Ground-state phase diagram of the 4-state Potts model on the honeycomb lattice

The infinite honeycomb lattice consists of the integer points (x, y) with x − y not divisible by 3, with metric R² = x² + xy + y². Each site has one of 4 colours s, and H = Σ J δ(sᵢ, sⱼ), counting each pair once, with couplings labelled by symmetry class.

class | R² | example | pairs per site
1 | 1 | (1,0) to (0,1) | 3/2
2 | 3 | (2,0) to (0,1) | 3
3 | 4 | (−1,0) to (1,0) | 3/2

Bound the ground-state energy per site, E₀, for all real J₁, J₂ and J₃.

With spatial averages P = ⟨δ(sᵢ, sⱼ)⟩, the energy per site is E = (3/2)J₁P₁ + 3J₂P₂ + (3/2)J₃P₃. An inequality that holds in every state of a small cluster can be averaged over all the cluster's symmetry images. That makes it a linear constraint on these moments in any configuration, periodic or not. Below, a, b, c, … are the values on a cluster's sites, in order, and brackets give the classes of their pairs.

On the triangle a (1,0), b (2,0), c (0,1) [ab, ac in class 1; bc in 2], weights −1, 1, 1 give ⟨Σ N²⟩ = 3 − 4P₁ + 2P₂ ≥ 1, or L₁ = 1 − 2P₁ + P₂ ≥ 0. Here N is the total weight of the sites of one colour, and 4 integers with a given sum have the least Σ N² when as equal as possible.
On the right triangle a (−1,0), b (1,0), c (0,1) [bc in 1; ac in 2; ab in 3], weights 1, 1, −1 give ⟨Σ N²⟩ = 3 − 2P₁ − 2P₂ + 2P₃ ≥ 1, or L₂ = 1 − P₁ − P₂ + P₃ ≥ 0.
On the sites of L₂, weights −1, 1, 1 give ⟨Σ N²⟩ = 3 + 2P₁ − 2P₂ − 2P₃ ≥ 1, or L₃ = 1 + P₁ − P₂ − P₃ ≥ 0.
On the centred triangle a (1,−1), b (1,0), c (2,0), d (0,1) [ab, bc, bd in 1; ac, ad, cd in 2], weights 1, −1, 1, 1 give ⟨Σ N²⟩ = 4 − 6P₁ + 6P₂ ≥ 1+1, or L₄ = 1 − 3P₁ + 3P₂ ≥ 0.
On a (1,0), b (2,0), c (0,1), d (2,1), e (0,2) [ab, ac, bd, ce in 1; ad, ae, bc, de in 2; be, cd in 3], weights 1, −1, −1, 1, 1 give ⟨Σ N²⟩ = 5 − 8P₁ + 8P₂ − 4P₃ ≥ 1, or L₅ = 1 − 2P₁ + 2P₂ − P₃ ≥ 0.
On the regular hexagon a (1,0), b (2,0), c (0,1), d (2,1), e (0,2), f (1,2) [ab, ac, bd, ce, df, ef in 1; ad, ae, bc, bf, cf, de in 2; af, be, cd in 3], unit weights give ⟨Σ N²⟩ = 6 + 12P₁ + 12P₂ + 6P₃ ≥ 4+4+1+1, or L₆ = −2 + 6P₁ + 6P₂ + 3P₃ ≥ 0.

These, with the obvious P₁ ≥ 0, P₂ ≥ 0 and P₃ ≥ 0, enclose a polytope with 9 vertices. As E is linear, its least value at a vertex bounds E₀ from below.

vertex | k with Lₖ = 0 | P₁ | P₂ | P₃ | E
I | 1, 2, 3, 5 | 1 | 1 | 1 | (3J₁ + 6J₂ + 3J₃)/2
II | 2, 3 | 0 | 1 | 0 | 3J₂
III | 1, 2, 4 | 2/3 | 1/3 | 0 | J₁ + J₂
IV | 6 | 0 | 1/3 | 0 | J₂
V | 4, 5 | 1/3 | 0 | 1/3 | (J₁ + J₃)/2
VI | 1, 4, 5 | 2/3 | 1/3 | 1/3 | (2J₁ + 2J₂ + J₃)/2
VII | 4, 6 | 1/3 | 0 | 0 | J₁/2
VIII | 3, 5 | 0 | 0 | 1 | 3J₃/2
IX | 6 | 0 | 0 | 2/3 | J₃

Periodic structures realize these:
I: colour 1 everywhere.
II: colour 1 where x − y ≡ 1 mod 3; otherwise colour 2 (2-site cell).
III: colour 1 where x − y ≡ 1, 2 mod 6; otherwise colour 2 (4-site cell).
IV: colour 1 where x − y ≡ 2 mod 6; colour 2 for 4; colour 3 for 1; otherwise colour 4 (4-site cell).
V: colour 1 at (0,1), (2,1); colour 2 at (1,0), (1,2); otherwise colour 3, with periods (3,0), (0,3) (6-site √3×√3 cell).
VI: colour 1 where y ≡ 0, 1 mod 4; otherwise colour 2 (8-site cell).
VII: colour 1 at (0,1), (0,2); colour 2 at (1,0), (3,1); colour 3 at (2,0), (2,1); otherwise colour 4, with periods (2,2), (−2,4) (8-site 2×2 cell).
VIII: colour 1 at (0,1), (2,1); colour 2 at (2,0), (0,2); colour 3 at (3,1), (1,3); otherwise colour 4, with periods (2,2), (−2,4) (8-site 2×2 cell).
IX: colour 1 where 4x − y ≡ 1, 11 mod 12; colour 2 for 8, 10; colour 3 for 5, 7; otherwise colour 4 (8-site cell).

As all 9 are realized, the bound is always exact. A realized vertex is a ground state wherever no adjacent vertex (in brackets) is lower, for example:
III: J₁ + 4J₂ + 3J₃ ≥ 0 (I), 2J₂ ≥ J₁ (II), J₃ ≥ 0 (VI), J₁ + 2J₂ ≤ 0 (VII).
IV: J₂ ≥ 0 (II), J₁ ≥ 2J₂ (VII), J₃ ≥ J₂ (IX).
V: J₁ + 2J₂ ≥ 0 (VI), J₃ ≤ 0 (VII), 2J₃ ≥ J₁ (VIII).
VI: J₁ + 4J₂ + 2J₃ ≥ 0 (I), J₃ ≤ 0 (III), J₁ + 2J₂ ≤ 0 (V).
VII: J₁ + 2J₂ ≥ 0 (III), 2J₂ ≥ J₁ (IV), J₃ ≥ 0 (V), 2J₃ ≥ J₁ (IX).
VIII: J₁ + 2J₂ ≥ 0 (I), 2J₂ ≥ J₃ (II), J₁ ≥ 2J₃ (V), J₃ ≤ 0 (IX).
IX: J₂ ≥ J₃ (IV), J₁ ≥ 2J₃ (VII), J₃ ≥ 0 (VIII).

The last table starts from the box in which each moment has its own range, and admits the Lₖ by cluster size. It counts the region's vertices and those that a structure realizes. The searches whose results were kept took 0.01 s, with candidate clusters and inequalities already listed.

inequalities | vertices | realized | relative volume
none | 8 | 3 | 2.70
up to 3 sites | 7 | 4 | 1.28
up to 4 sites | 8 | 5 | 1.20
up to 5 sites | 8 | 7 | 1.03
up to 6 sites | 9 | 9 | 1.00